Two qubits, and two modes with anisotropic and transverse coupling

With Pauli matrices X, Y, Z and untruncated oscillators a and b, in units of a's quantum,
H = a†a + b†b + [(0.4X₁ + 0.2iY₁ + 0.2X₂ + 0.1iY₂)a† + h.c.] + 0.6X₁(b + b†).
Bound the ground energy E from below, by sums of squares and by constraints on the ground state's moments.

Bounds are rounded outwards (lower ones down, upper ones up). Gaps and percentages come from the printed numbers, unless stated otherwise.

H is real and commutes with Z₁Z₂(−1)^(a†a + b†b). A Ritz state with up to 10 quanta gives E ≤ −0.76530579, which is S ≈ 0.765 below the uncoupled level at 0. Dropping the squares A†A with A = 0.4X₁ + 0.2iY₁ + 0.2X₂ + 0.1iY₂ + a and A†A with A = 0.6X₁ + b leaves −0.61 + 0.16Z₁ + 0.04Z₂ − 0.16X₁X₂ − 0.04Y₁Y₂, so E ≥ −0.8433, a gap of 0.10 S.

Any other squares A†A may be dropped too, if what remains acts on the qubits alone. Letting A combine a, a†, b, b† and qubit operators of the same symmetry gives −0.7879, closing 71% of that gap. Further terms in A, the best pair first, with the runners-up in brackets:
Z₁b and Z₁b†: −0.7736, 89% closed (in their place, the pair with Z₁a would reach about −0.7769 and that with iY₁X₂a −0.7817).
iY₁X₂b and iY₁X₂b†: −0.7698, 94% closed (in their place, the pair with Z₁a would reach about −0.7723 and that with Z₂b −0.7724).
Z₁a and Z₁a†: −0.7688, 96% closed (in their place, the pair with Z₂a would reach about −0.7688 and that with Y₁Y₂b −0.7692).
Y₁Y₂b and Y₁Y₂b†: −0.7676, 97% closed (in their place, the pair with iX₁Y₂a would reach about −0.7679 and that with Z₁Z₂b −0.7679).
iY₁X₂a and iY₁X₂a†: −0.7673, 97% closed (in their place, the pair with X₁X₂a would reach about −0.7674 and that with X₁X₂b −0.7674).

Pruned and rounded, such a certificate is H = R + Σ Qᵢⱼvᵢ†vⱼ, with Q positive semidefinite and given by its lower triangle:
v = (X₁, iY₁, X₂, iY₂, a, a†, b, Z₁b, Z₁b†),
Q = [0.248; 0, 0.384; 0, 0.05, 0.116; 0.068, 0, 0, 0.02; 0.382, 0.152, 0.211, 0.105, 0.991; 0.018, −0.048, −0.011, 0.005, 0, 0.009; 0, 0, 0, 0, 0, 0, 0.001; −0.009, 0.572, −0.043, −0.002, 0.006, −0.066, 0, 0.982; −0.009, 0.028, 0.043, −0.002, 0.066, −0.006, 0, 0, 0.017].
Expanding reproduces H's terms with oscillators, for example:
X₁a: 0.382 + 0.018 = 0.4
iY₁a: −0.152 − 0.048 = −0.2
X₂a: 0.211 − 0.011 = 0.2
iY₂a: −0.105 + 0.005 = −0.1
X₁b: 0.572 + 0.028 = 0.6
a†a: 0.991 + 0.009 = 1
b†b: 0.001 + 0.982 + 0.017 = 1
iY₁b: 0.009 − 0.009 = 0
Z₁X₂b: −0.043 + 0.043 = 0
iZ₁Y₂b: 0.002 − 0.002 = 0
What remains is R = −0.794, so E ≥ −0.794. This short version closes 63% of the first gap.

Allowing every A that is linear in the oscillators is the same as minimizing ⟨H⟩ over moments of degree 2 with all ⟨A†A⟩ ≥ 0, and gives −0.76624. An eigenstate also has ⟨[H, O]⟩ = 0, which that optimum violates. Of the most violated cases, these four gain most, with shares from unrounded bounds:
[H, X₁Z₂b] = −0.6Z₂ − X₁Z₂b + 0.2(X₁X₂ab − X₁X₂a†b) − 0.4i(X₁Y₂ab + X₁Y₂a†b) − 0.4(Z₁Z₂ab − Z₁Z₂a†b) has the mean −0.010. Imposed alone, it closes 6.0% of what is left.
[H, iY₂b] = −0.6iX₁Y₂ − iY₂b − 0.4(Z₂ab + Z₂a†b) has the mean 0.010. Imposed alone, it closes 4.6% of what is left.
[H, Z₁X₂b] = −0.6iY₁X₂ − Z₁X₂b + 0.4(X₁X₂ab − X₁X₂a†b) − 0.8i(Y₁X₂ab + Y₁X₂a†b) − 0.2(Z₁Z₂ab − Z₁Z₂a†b) − 1.2i(Y₁X₂b² + Y₁X₂b†b) has the mean −0.0096. Imposed alone, it closes 2.8% of what is left.
[H, X₁b] = −0.6 − X₁b − 0.4(Z₁ab − Z₁a†b) has the mean 0.0050. Imposed alone, it closes 2.4% of what is left.
A ground state has ⟨O†[H, O]⟩ ≥ 0 as well, since O cannot lower its energy. The cases that limit the fourth moments are
O = a²: ⟨0.8X₁a†²a + 0.4iY₁a†²a + 0.4X₂a†²a + 0.2iY₂a†²a + 2a†²a²⟩ ≤ 0.
O = ab: ⟨0.6X₁a†b†a + 0.4X₁a†b†b + 0.2iY₁a†b†b + 0.2X₂a†b†b + 0.1iY₂a†b†b + 2a†b†ab⟩ ≤ 0.
O = b²: ⟨1.2X₁b†²b + 2b†²b²⟩ ≤ 0.

In the table O runs over the products whose commutator fits the degree, and ⟨Oᵢ†[H, Oⱼ]⟩ is a positive matrix.
constraints | moments | lower bound | gap/S | time
degree 2: squares | 65 | −0.76624 | 0.0012 | 20 ms
and [H, O] | 65 | −0.76598 | 8.8e-4 | 30 ms
and O†[H, O] | 65 | −0.76598 | 8.8e-4 | 40 ms
degree 4: squares alone | 291 | −0.76624 | 0.0012 | 0.3 s
and O†[H, O] for O = a², ab, b² | 291 | −0.765320 | 1.9e-5 | 0.3 s
and [H, O] | 291 | −0.7653110 | 6.8e-6 | 0.3 s
and O†[H, O] | 291 | −0.76530580* | 1.3e-8 | 1 s
*Proved, but the solver was too inaccurate to tell whether these constraints give more.
Squares of degree 4 alone gain nothing, as their quartic terms cannot cancel. The solver's residuals are bounded with the ground state's ‖aᵏψ‖ ≤ 0.9ᵏ and ‖bᵏψ‖ ≤ 0.6ᵏ, which follow from taking those powers for O. Maximizing ⟨H⟩ under the last row's constraints gives E ≤ −0.7628 with no trial state.

With ⟨H⟩ held below the Ritz bound, the sixth row encloses these moments of the equal mixture of ground states:
moment | first row's optimum (uncertified) | proved
⟨X₁a⟩ | −0.583 | [−0.5837, −0.5835]
⟨iY₁a⟩ | 0.151 | [0.1477, 0.1479]
⟨X₂a⟩ | −0.569 | [−0.5707, −0.5705]
⟨iY₂a⟩ | 0.167 | [0.1647, 0.1649]
⟨X₁b⟩ | −0.563 | [−0.5605, −0.5603]
⟨a²⟩ | 0.300 | [0.3014, 0.3016]
⟨a†a⟩ | 0.376 | [0.3748, 0.3750]
⟨b†b⟩ | 0.322 | [0.3194, 0.3196]